Two qubits with antisymmetric exchange, and two modes with longitudinal and transverse coupling

With Pauli matrices X, Y, Z and untruncated oscillators a and b, in units of a's quantum,
H = 0.5(Z₁ + Z₂) + 0.25(X₁Z₂ − Z₁X₂) + a†a + b†b + 0.6Z₂(a + a†) + (0.4X₁ + 0.2X₂)(b + b†).
Bound the ground energy E from below, by sums of squares and by constraints on the ground state's moments.

Bounds are rounded outwards (lower ones down, upper ones up). Gaps and percentages come from the printed numbers, unless stated otherwise.

H is real. A Ritz state with up to 8 quanta gives E ≤ −1.55728559, which is S ≈ 0.439 below the uncoupled level at −1.118. Dropping the squares A†A with A = 0.6Z₂ + a and A†A with A = 0.4X₁ + 0.2X₂ + b leaves −0.56 + 0.5(Z₁ + Z₂) − 0.16X₁X₂ + 0.25(X₁Z₂ − Z₁X₂), so E ≥ −1.6895, a gap of 0.30 S.

Any other squares A†A may be dropped too, if what remains acts on the qubits alone. Letting A combine a, a†, b, b† and qubit operators of the same symmetry gives −1.5719, closing 89% of that gap. Further terms in A, the best pair first, with the runners-up in brackets:
X₂b and X₂b†: −1.5647, 94% closed (in their place, the pair with X₂a would reach about −1.5653 and that with iY₂a −1.5657).
Z₂a and Z₂a†: −1.5600, 98% closed (in their place, the pair with X₁Z₂a would reach about −1.5624 and that with X₁a −1.5626).
Z₁Z₂b and Z₁Z₂b†: −1.5586, 99% closed (in their place, the pair with Z₁X₂b would reach about −1.5586 and that with Z₁b −1.5588).
iZ₁Y₂a and iZ₁Y₂a†: −1.55800, 99% closed (in their place, the pair with Z₁X₂a would reach about −1.55805 and that with iY₂a −1.55816).

Pruned and rounded, such a certificate is H = R + Σ Qᵢⱼvᵢ†vⱼ, with Q positive semidefinite and given by its lower triangle:
v = (1, Z₂, X₁X₂, iY₁X₂, iZ₁Y₂, a, a†, Z₂a, Z₂a†, X₂b, X₂b†),
Q = [0.241; 0.177, 0.484; 0, −0.008, 0.311; 0.036, 0, −0.25, 0.259; −0.091, −0.125, 0.111, −0.125, 0.1; 0.077, 0.177, 0, −0.023, −0.035, 0.079; 0.077, 0.177, 0, −0.023, −0.035, 0.077, 0.079; 0.168, −0.329, 0, 0.015, 0.039, −0.073, −0.073, 0.77; 0.078, 0.175, 0, −0.015, −0.039, 0.073, 0.073, −0.077, 0.072; 0.177, 0.062, 0.327, −0.087, −0.026, −0.037, −0.037, 0.032, −0.014, 0.957; 0.023, 0.062, 0.073, −0.087, 0.026, 0.037, 0.037, −0.014, 0.032, 0, 0.043].
Expanding reproduces H's terms with oscillators, for example:
Z₂a: 0.168 + 0.078 + 0.177 + 0.177 = 0.6
X₁b: 0.327 + 0.073 = 0.4
X₂b: 0.177 + 0.023 = 0.2
a†a: 0.079 + 0.079 + 0.77 + 0.072 = 1
b†b: 0.957 + 0.043 = 1
a: 0.077 + 0.077 − 0.329 + 0.175 = 0
iY₁b: 0.087 − 0.087 = 0
iY₂b: 0.062 − 0.062 = 0
iY₁X₂a: 0.023 − 0.023 = 0
Y₁Y₂a: −0.015 + 0.015 = 0
What remains is R = −1.589, so E ≥ −1.589. This short version closes 76% of the first gap.

Allowing every A that is linear in the oscillators is the same as minimizing ⟨H⟩ over moments of degree 2 with all ⟨A†A⟩ ≥ 0, and gives −1.557379. An eigenstate also has ⟨[H, O]⟩ = 0, which that optimum violates. Of the most violated cases, these four gain most, with shares from unrounded bounds:
[H, Z₁X₂a] = 0.6iZ₁Y₂ − Z₁X₂a + iZ₁Y₂a + 1.2i(Z₁Y₂a² + Z₁Y₂a†a) − 0.8i(Y₁X₂ab + Y₁X₂b†a) has the mean −0.0028. Imposed alone, it closes 2.1% of what is left.
[H, X₂a] = 0.6iY₂ − X₂a + iY₂a + 0.5iX₁Y₂a + 1.2i(Y₂a² + Y₂a†a) has the mean 0.0021. Imposed alone, it closes 1.2% of what is left.
[H, iZ₁Y₂a] = 0.6Z₁X₂ + 0.5Z₂a + Z₁X₂a − iZ₁Y₂a + 1.2(Z₁X₂a² + Z₁X₂a†a) + 0.8(Y₁Y₂ab + Y₁Y₂b†a) − 0.4(Z₁Z₂ab + Z₁Z₂b†a) has the mean 0.0027. Imposed alone, it closes under 1% of what is left.
[H, Y₁Y₂a] = −0.6iY₁X₂ − i(X₁Y₂a + Y₁X₂a) − Y₁Y₂a − 1.2i(Y₁X₂a² + Y₁X₂a†a) + 0.4i(Y₁Z₂ab + Y₁Z₂b†a) + 0.8i(Z₁Y₂ab + Z₁Y₂b†a) has the mean 0.0017. Imposed alone, it closes under 1% of what is left.
A ground state has ⟨O†[H, O]⟩ ≥ 0 as well, since O cannot lower its energy. The cases that limit the fourth moments are
O = a²: ⟨1.2Z₂a†²a + 2a†²a²⟩ ≤ 0.
O = ab: ⟨0.4X₁a†b†a + 0.2X₂a†b†a + 0.6Z₂a†b†b + 2a†b†ab⟩ ≤ 0.
O = b²: ⟨0.8X₁b†²b + 0.4X₂b†²b + 2b†²b²⟩ ≤ 0.

In the table O runs over the products whose commutator fits the degree, and ⟨Oᵢ†[H, Oⱼ]⟩ is a positive matrix.
constraints | moments | lower bound | gap/S | time
degree 2: squares | 125 | −1.557379 | 2.1e-4 | 30 ms
and [H, O] | 125 | −1.557341 | 1.3e-4 | 40 ms
and O†[H, O] | 125 | −1.557341 | 1.3e-4 | 80 ms
degree 4: squares alone | 571 | −1.557379 | 2.1e-4 | 0.6 s
and O†[H, O] for O = a², ab, b² | 571 | −1.5572901 | 1.0e-5 | 0.6 s
and [H, O] | 571 | −1.5572881 | 5.7e-6 | 0.9 s
and O†[H, O] | 571 | −1.55728562 | 6.8e-8 | 3 s
Squares of degree 4 alone gain nothing, as their quartic terms cannot cancel. The solver's residuals are bounded with the ground state's ‖aᵏψ‖ ≤ 0.6ᵏ and ‖bᵏψ‖ ≤ 0.6ᵏ, which follow from taking those powers for O. Maximizing ⟨H⟩ under the last row's constraints gives E ≤ −1.5572856 with no trial state, which beats the Ritz bound that the gaps are taken from.

With ⟨H⟩ held below the Ritz bound, the sixth row encloses these moments of the equal mixture of ground states:
moment | first row's optimum (uncertified) | proved
⟨Z₁⟩ | −0.788 | [−0.7879, −0.7878]
⟨Z₂⟩ | −0.953 | [−0.9537, −0.9536]
⟨X₁Z₂⟩ | −0.508 | [−0.5077, −0.5076]
⟨Z₁X₂⟩ | 0.213 | [0.2123, 0.2124]
⟨Z₂a⟩ | −0.567 | [−0.5673, −0.5672]
⟨X₁b⟩ | −0.252 | [−0.2514, −0.2513]
⟨X₂b⟩ | −0.079 | [−0.0789, −0.0788]
⟨a²⟩ | 0.340 | [0.3403, 0.3404]
⟨a†a⟩ | 0.333 | [0.3330, 0.3332]